Sums of squares for the gap of a 5-state chain with a matrix-product ground state

On an infinite chain with the states |0⟩, |1⟩, |2⟩, |3⟩, |4⟩, Ω has amplitudes ⋯A(s₁)A(s₂)⋯, where
A(0) = [[0,1,0], [1,0,−2], [0,0,0]]
A(1) = [[1,0,−1], [0,1,0], [0,0,−2]]
A(2) = [[0,1,0], [−2,0,−1], [0,0,0]]
A(3) = [[1,0,−2], [0,3,0], [2,0,0]]
A(4) = [[0,1,0], [2,0,2], [0,3,0]]
In H = Σhᵢ, each h projects 2 adjacent sites on the kernel of their density matrix in Ω. Bound the bulk gap Δ.

All bounds are rounded outwards (lower ones down, upper ones up). The percentage width comes from the printed bounds, as does the percentage after “at least”, which is rounded down.

The entries of A(s₁)A(s₂) give the 2-site states that occur in Ω:
(1,1): |00⟩ − 2|02⟩ + 2|04⟩ + |11⟩ − |13⟩ + |20⟩ − 2|22⟩ + 2|24⟩ + |31⟩ − 3|33⟩ + |40⟩ − 2|42⟩ + 2|44⟩
(1,2): |01⟩ + 3|03⟩ + |10⟩ + |12⟩ − 2|14⟩ + |21⟩ + 3|23⟩ + |30⟩ + |32⟩ − 5|34⟩ + |41⟩ + 3|43⟩
(1,3): −2|00⟩ − |02⟩ + 2|04⟩ + |11⟩ − 2|13⟩ − 2|20⟩ − |22⟩ + 2|24⟩ + 3|31⟩ − 2|33⟩ − 2|40⟩ − |42⟩ + 2|44⟩
(2,1): |01⟩ − 3|03⟩ + |10⟩ − 2|12⟩ + 2|14⟩ − 2|21⟩ − 4|23⟩ + 3|30⟩ − 6|32⟩ + 6|34⟩ + 2|41⟩ + 6|43⟩
(2,2): |00⟩ + |02⟩ − 5|04⟩ + |11⟩ + 3|13⟩ − 2|20⟩ − 2|22⟩ − 5|24⟩ + 3|31⟩ + 9|33⟩ + 2|40⟩ + 2|42⟩ + 8|44⟩
(2,3): 3|01⟩ − 2|03⟩ − 2|10⟩ − |12⟩ + 2|14⟩ + 4|21⟩ + 4|23⟩ − 6|30⟩ − 3|32⟩ + 6|34⟩ − 6|41⟩ − 4|43⟩
(3,1): −4|13⟩ + 2|31⟩ + 2|33⟩ + 3|40⟩ − 6|42⟩ + 6|44⟩
(3,2): −6|14⟩ + 2|30⟩ + 2|32⟩ + 2|34⟩ + 3|41⟩ + 9|43⟩
(3,3): 4|11⟩ − 2|31⟩ − 4|33⟩ − 6|40⟩ − 3|42⟩ + 6|44⟩
They span 9 of 25 dimensions. Products of length 2 span all 3×3 matrices and 3 sites have exactly 9 zero-energy states. So on any longer stretch those differ only by their end indices, and Ω is the infinite chain's only one. The range of h, split into the parts P that it does not mix, is the orthogonal complement, spanned by these vectors:
P₁: |04⟩ − |24⟩; |00⟩ − |02⟩ − |20⟩ + |22⟩; |00⟩ − |02⟩ − 2|11⟩ − |13⟩ + |20⟩ − |22⟩ + |33⟩ − 2|40⟩; |02⟩ + 2|04⟩ + 2|11⟩ + |13⟩ + |20⟩ + |22⟩ + 2|24⟩ + 2|33⟩; |02⟩ − 2|11⟩ + 3|13⟩ − |20⟩ + |31⟩ − |33⟩ − 2|42⟩; |02⟩ − 2|11⟩ + 2|20⟩ + 2|22⟩ + |24⟩ + |31⟩ − |33⟩ + 2|42⟩ + 2|44⟩; 3|00⟩ + 4|02⟩ + |04⟩ + 2|11⟩ − |13⟩ − |20⟩ − |22⟩ + |31⟩ − |44⟩; 2|00⟩ + |02⟩ − |04⟩ + |11⟩ + |13⟩ + 3|20⟩ + |22⟩ − |24⟩ + 5|31⟩ − 2|40⟩ − 2|42⟩ − 2|44⟩
P₂: |01⟩ − |10⟩ + |12⟩ − |21⟩; |10⟩ + |12⟩ + |14⟩ + |23⟩ + |30⟩ + |32⟩ + |34⟩; |01⟩ − |03⟩ + |10⟩ + |14⟩ + |21⟩ − |30⟩ + |32⟩ + 2|41⟩; |03⟩ + |10⟩ + |12⟩ − |14⟩ − |21⟩ − |23⟩ − 2|30⟩ − |32⟩; |01⟩ + 2|10⟩ − 2|12⟩ − |21⟩ − |30⟩ + |32⟩; |03⟩ − 2|10⟩ − |12⟩ + 2|14⟩ − |30⟩ + |32⟩ + |41⟩ + |43⟩; |01⟩ + 2|03⟩ + |10⟩ − 2|12⟩ − 2|14⟩ − |32⟩ + |34⟩ + 2|41⟩ − 2|43⟩; |01⟩ − |10⟩ + |14⟩ + 3|21⟩ − 3|23⟩ + |32⟩ − |34⟩ − |41⟩ + |43⟩

The transfer map E(X) = ΣA(s)XA(s)ᵀ is [[2,−3,3,−3,5], [2,−2,3,−4,2], [9,4,10,4,9], [2,−4,3,−2,2], [4,0,9,0,4]] on X₁₁,X₁₃,X₂₂,X₃₁,X₃₃ and [[4,1,−1,−7], [1,4,−7,−1], [6,6,−2,6], [6,6,6,−2]] on X₁₂,X₂₁,X₂₃,X₃₂. From (x + 8)(x − 2)(x − 3)(x² − 9x + 116)(x⁴ − 10x³ − 168x² − 489x − 882) = 0 its top eigenvalue is λ = 19.83, with left eigenvector L = [[1,0,0.1042], [0,1.423,0], [0.1042,0,1.151]] and right R = [[1,0,0.6596], [0,3.513,0], [0.6596,0,2.250]]. The next in modulus is 10.77e^(±0.36πi), so the correlation length is 1.64.

One site has density matrix [[0.081,0,0.057,0,−0.042], [0,0.104,0,0.094,0], [0.057,0,0.093,0,−0.076], [0,0.094,0,0.328,0], [−0.042,0,−0.076,0,0.394]]. A single mode Σₓe^(ikx)(Oₓ − ⟨O⟩)Ω is orthogonal to Ω, so Δ is at most its energy f/S, where f and S are the Fourier sums over all x of ⟨O₀†HOₓ⟩ and of the connected Cₓ = ⟨O₀†Oₓ⟩. Cₓ and S come from unrounded values. The 9 best distinct bounds from the |s⟩⟨t|, with k the best multiple of π/2 or π/3 for each O:
O | ⟨O⟩ | C₀, C₁, C₂ | f | k | S | Δ ≤
|2⟩⟨3| | 0 | 0.328, −0.000815, −0.0154 | 0.3575 + 0.001383 cos k | π/2 | 0.3628 | 0.986
|3⟩⟨0| | 0 | 0.0808, 0.0145, −0.0130 | 0.06280 + 0.01474 cos k | π/3 | 0.1359 | 0.517
|3⟩⟨1| | 0.0945 | 0.0948, −0.00211, 0.00322 | 0.0856 + 0.0175 cos k | π | 0.108 | 0.631
|3⟩⟨2| | 0 | 0.0934, −0.000815, −0.0154 | 0.07939 + 0.005350 cos k | π/2 | 0.1278 | 0.622
|3⟩⟨4| | 0 | 0.394, −0.00248, −0.0125 | 0.3247 − 0.08643 cos k | π/3 | 0.4805 | 0.586
|4⟩⟨0| | −0.0418 | 0.0791, −0.0195, 0.00184 | 0.05711 − 0.008472 cos k | π | 0.1262 | 0.520
|4⟩⟨1| | 0 | 0.104, −0.0363, 0.0161 | 0.0690 − 0.0117 cos k | π | 0.230 | 0.351
|4⟩⟨2| | −0.0758 | 0.0877, −0.0251, 0.0108 | 0.0738 − 0.0130 cos k | π | 0.170 | 0.511
|4⟩⟨3| | 0 | 0.328, −0.00248, −0.0125 | 0.1993 + 0.01528 cos k | π/3 | 0.4152 | 0.499
Optimizing a plane wave of one tensor B that replaces the A's on 1, 2, 3 sites (36, 180, 900 parameters, 8 s) gives Δ ≤ 0.0760, 0.0682, 0.0672 at k = 17π/48.

Lower bounds. Let εₘ be the least nonzero level of m consecutive terms with open ends. Terms more than 1 apart commute, so their products are ≥ 0, and ‖h‖ ≤ 1. Squaring the block and adding its translates, as Knabe did, then gives Δ ≥ (mεₘ − 1)/(m − 1), which no length below makes positive. More flexibly, a semidefinite program makes Σᵢⱼhᵢhⱼ/(m − |i − j|) − γΣhᵢ/m + Y⊗1 − 1⊗Y ≥ 0 on the block, where Y acts on the excited states of m − 1 terms, within each class of strings that they connect. Over all translates Y cancels and only distant products are missing, so H² ≥ γH and Δ ≥ γ.
m | largest matrix | εₘ ≥ | unknowns in Y | γ | seconds
2 | 63 | 0.0874 | 72 | fails (≈ −0.38) | 0.08
3 | 313 | 0.0830 | 3423 | 0.0290 | 18

What mattered at m = 3. Each version of that inequality is limited by a worst block state (uncertified), whose products at distance 0, 1, … add up to about the best γ, in units of its energy. With Y = 0 it has 25, 52, 23% of its energy on successive terms, whereas Y forces equal shares.
version | % of its energy in the leading parts of h | products by distance | γ
Y = 0 | P₂: 57, P₁: 43 | 1.000, −1.379, 0.036 | none
no products beyond distance 1 | P₂: 57, P₁: 43 | 1.000, −1.139 | none
full | P₂: 55, P₁: 45 | 1.0000, −1.0278, 0.0569 | 0.0290
The best trial state puts 46, 54% of its energy in P₁, P₂.

So 0.0290 ≤ Δ ≤ 0.0672, a width of 57% of the upper bound. The level ε₃ exceeds Δ by at least 23%. A ring of 6 sites has gap 0.0673 (uncertified), but these bounds are for the infinite chain.